Bounding H² instead of H: five Pauli strings on four qubits

Each site has a spin ½ with Pauli matrices X, Y, Z, and a string is a product of these. Enclose the lowest eigenvalue E₀ of
  (a) H = −X₄ − 3X₁Z₃ + X₁Z₂X₄ + Z₁Z₃X₄ + 3Y₁X₃Z₄
  (b) H = −X₄ + 2X₁Z₃ − 2X₁Z₂X₄ − 2Z₁Z₃X₄ + Y₁X₃Z₄
  (c) H = X₄ + X₁Z₃ + X₁Z₂X₄ + Z₁Z₃X₄ + Y₁X₃Z₄

Bounds are rounded outwards (lower ones down, upper ones up). Percentages come from the rounded numbers as printed.

(a) A sum Σ aP of mutually anticommuting strings squares to Σ a², so it is at least −√(Σ a²). Splitting the terms into such groups,
  −3X₁Z₃ + Z₁Z₃X₄ ≥ −√(9 + 1) = −√10
  −X₄ + 3Y₁X₃Z₄ ≥ −√(1 + 9) = −√10
  X₁Z₂X₄ ≥ −1
and E₀ ≥ −1 − 2√10 ≥ −7.3246.

In H², only commuting pairs leave cross terms:
  2(−X₄)(−3X₁Z₃) = 6X₁Z₃X₄
  2(−X₄)(X₁Z₂X₄) = −2X₁Z₂
  2(−X₄)(Z₁Z₃X₄) = −2Z₁Z₃
  2(−3X₁Z₃)(X₁Z₂X₄) = −6Z₂Z₃X₄
  2(−3X₁Z₃)(3Y₁X₃Z₄) = 18Z₁Y₃Z₄
  2(X₁Z₂X₄)(3Y₁X₃Z₄) = 6Z₁Z₂X₃Y₄
So H² = 21 + 6X₁Z₃X₄ − 2X₁Z₂ − 2Z₁Z₃ − 6Z₂Z₃X₄ + 18Z₁Y₃Z₄ + 6Z₁Z₂X₃Y₄.

Grouping again,
  −2X₁Z₂ + 6Z₁Z₂X₃Y₄ ≤ √(4 + 36) = 2√10
  −2Z₁Z₃ + 6X₁Z₃X₄ + 18Z₁Y₃Z₄ ≤ √(4 + 36 + 324) = 2√91
  −6Z₂Z₃X₄ ≤ 6
Thus H² ≤ 27 + 2√10 + 2√91 and E₀ ≥ −7.2391.

For an upper bound, take these blocks side by side (unnormalized, with Z = 1 on ↑):
  −4i|↑↑↑⟩ + 4i|↑↑↓⟩ + 6|↑↓↑⟩ + 6|↑↓↓⟩ − 4i|↓↑↑⟩ + 4i|↓↑↓⟩ − 5|↓↓↑⟩ − 5|↓↓↓⟩ on sites 1, 3 and 4, with ⟨X₄⟩ = 29/93, ⟨X₁Z₃⟩ = 92/93, ⟨X₁X₄⟩ = −92/93, ⟨Y₁X₃Z₄⟩ = −88/93, ⟨Z₁Z₃X₄⟩ = −11/93
  |↑⟩ on site 2, with ⟨Z₂⟩ = 1
A term's mean is the product of its parts' means in the blocks. This gives ⟨H⟩ = −29/93 − 3·(92/93) − 92/93 − 11/93 + 3·(−88/93) = −224/31 ≤ −7.2258.

Hence −7.2391 ≤ E₀ ≤ −7.2258, a gap of 0.18% of the trial energy's depth below the spectrum's mean (at 0). Numerically (uncertified) E₀ ≈ −7.2372, so the upper bound has 86% of the slack.

(b) Grouping the terms,
  −X₄ + Y₁X₃Z₄ ≥ −√(1 + 1) = −√2
  −2X₁Z₂X₄ − 2Z₁Z₃X₄ ≥ −√(4 + 4) = −2√2
  2X₁Z₃ ≥ −2
and E₀ ≥ −2 − 3√2 ≥ −6.2427.

The cross terms are
  2(−X₄)(2X₁Z₃) = −4X₁Z₃X₄
  2(−X₄)(−2X₁Z₂X₄) = 4X₁Z₂
  2(−X₄)(−2Z₁Z₃X₄) = 4Z₁Z₃
  2(2X₁Z₃)(−2X₁Z₂X₄) = −8Z₂Z₃X₄
  2(2X₁Z₃)(Y₁X₃Z₄) = −4Z₁Y₃Z₄
  2(−2X₁Z₂X₄)(Y₁X₃Z₄) = −4Z₁Z₂X₃Y₄
So H² = 14 − 4X₁Z₃X₄ + 4X₁Z₂ + 4Z₁Z₃ − 8Z₂Z₃X₄ − 4Z₁Y₃Z₄ − 4Z₁Z₂X₃Y₄.

Grouping again,
  4X₁Z₂ + 4Z₁Z₃ − 4Z₁Y₃Z₄ ≤ √(16 + 16 + 16) = 4√3
  −4X₁Z₃X₄ − 4Z₁Z₂X₃Y₄ ≤ √(16 + 16) = 4√2
  −8Z₂Z₃X₄ ≤ 8
Thus H² ≤ 22 + 4√2 + 4√3 and E₀ ≥ −5.881.

For an upper bound, start from the uniform mixture with X₁Z₃ = Y₁X₃Z₄ = −1, X₁Z₂X₄ = 1. With c = cos θ and s = sin θ, U = exp(iθG/2) has U†PU = cP + i·sPG if P anticommutes with G. Apply U in turn for
  G = Y₁X₃Y₄, c₁ = 21/29, s₁ = 20/29
  G = Y₁X₄, c₂ = 12/13, s₂ = −5/13
Only products of the fixed strings have nonzero means in the starting state, so ⟨X₄⟩ = s₁ = 20/29, ⟨X₁Z₃⟩ = −c₂ = −12/13, ⟨X₁Z₂X₄⟩ = c₂ = 12/13, ⟨Z₁Z₃X₄⟩ = −s₂ = 5/13, ⟨Y₁X₃Z₄⟩ = −c₁c₂ = −252/377. This gives ⟨H⟩ = −20/29 + 2·(−12/13) − 2·(12/13) − 2·(5/13) − 252/377 = −2194/377 ≤ −5.8196.

Hence −5.881 ≤ E₀ ≤ −5.8196, a gap of 1.1% of the trial energy's depth below the spectrum's mean (at 0). Numerically E₀ ≈ −5.8310, so the lower bound has 81% of the slack.

(c) Grouping the terms,
  X₄ + Y₁X₃Z₄ ≥ −√(1 + 1) = −√2
  X₁Z₂X₄ + Z₁Z₃X₄ ≥ −√(1 + 1) = −√2
  X₁Z₃ ≥ −1
and E₀ ≥ −1 − 2√2 ≥ −3.8285.

The cross terms are
  2(X₄)(X₁Z₃) = 2X₁Z₃X₄
  2(X₄)(X₁Z₂X₄) = 2X₁Z₂
  2(X₄)(Z₁Z₃X₄) = 2Z₁Z₃
  2(X₁Z₃)(X₁Z₂X₄) = 2Z₂Z₃X₄
  2(X₁Z₃)(Y₁X₃Z₄) = −2Z₁Y₃Z₄
  2(X₁Z₂X₄)(Y₁X₃Z₄) = 2Z₁Z₂X₃Y₄
So H² = 5 + 2X₁Z₃X₄ + 2X₁Z₂ + 2Z₁Z₃ + 2Z₂Z₃X₄ − 2Z₁Y₃Z₄ + 2Z₁Z₂X₃Y₄.

Grouping again,
  2X₁Z₂ + 2Z₁Z₃ − 2Z₁Y₃Z₄ ≤ √(4 + 4 + 4) = 2√3
  2X₁Z₃X₄ + 2Z₁Z₂X₃Y₄ ≤ √(4 + 4) = 2√2
  2Z₂Z₃X₄ ≤ 2
Thus H² ≤ 7 + 2√2 + 2√3 and E₀ ≥ −3.6459.

For an upper bound, take these blocks side by side:
  i|↑↑↑⟩ + i|↑↑↓⟩ + 2|↑↓↑⟩ − 2|↑↓↓⟩ − i|↓↑↑⟩ − i|↓↑↓⟩ + 3|↓↓↑⟩ − 3|↓↓↓⟩ on sites 1, 3 and 4, with ⟨X₄⟩ = −11/15, ⟨X₁Z₃⟩ = ⟨X₁X₄⟩ = −14/15, ⟨Y₁X₃Z₄⟩ = −2/3, ⟨Z₁Z₃X₄⟩ = −1/3
  |↑⟩ on site 2, with ⟨Z₂⟩ = 1
This gives ⟨H⟩ = −11/15 − 14/15 − 14/15 − 1/3 − 2/3 = −18/5 = −3.6.

Hence −3.6459 ≤ E₀ ≤ −3.6, a gap of 1.3% of the trial energy's depth below the spectrum's mean (at 0). Numerically E₀ ≈ −3.6056, so the lower bound has 88% of the slack.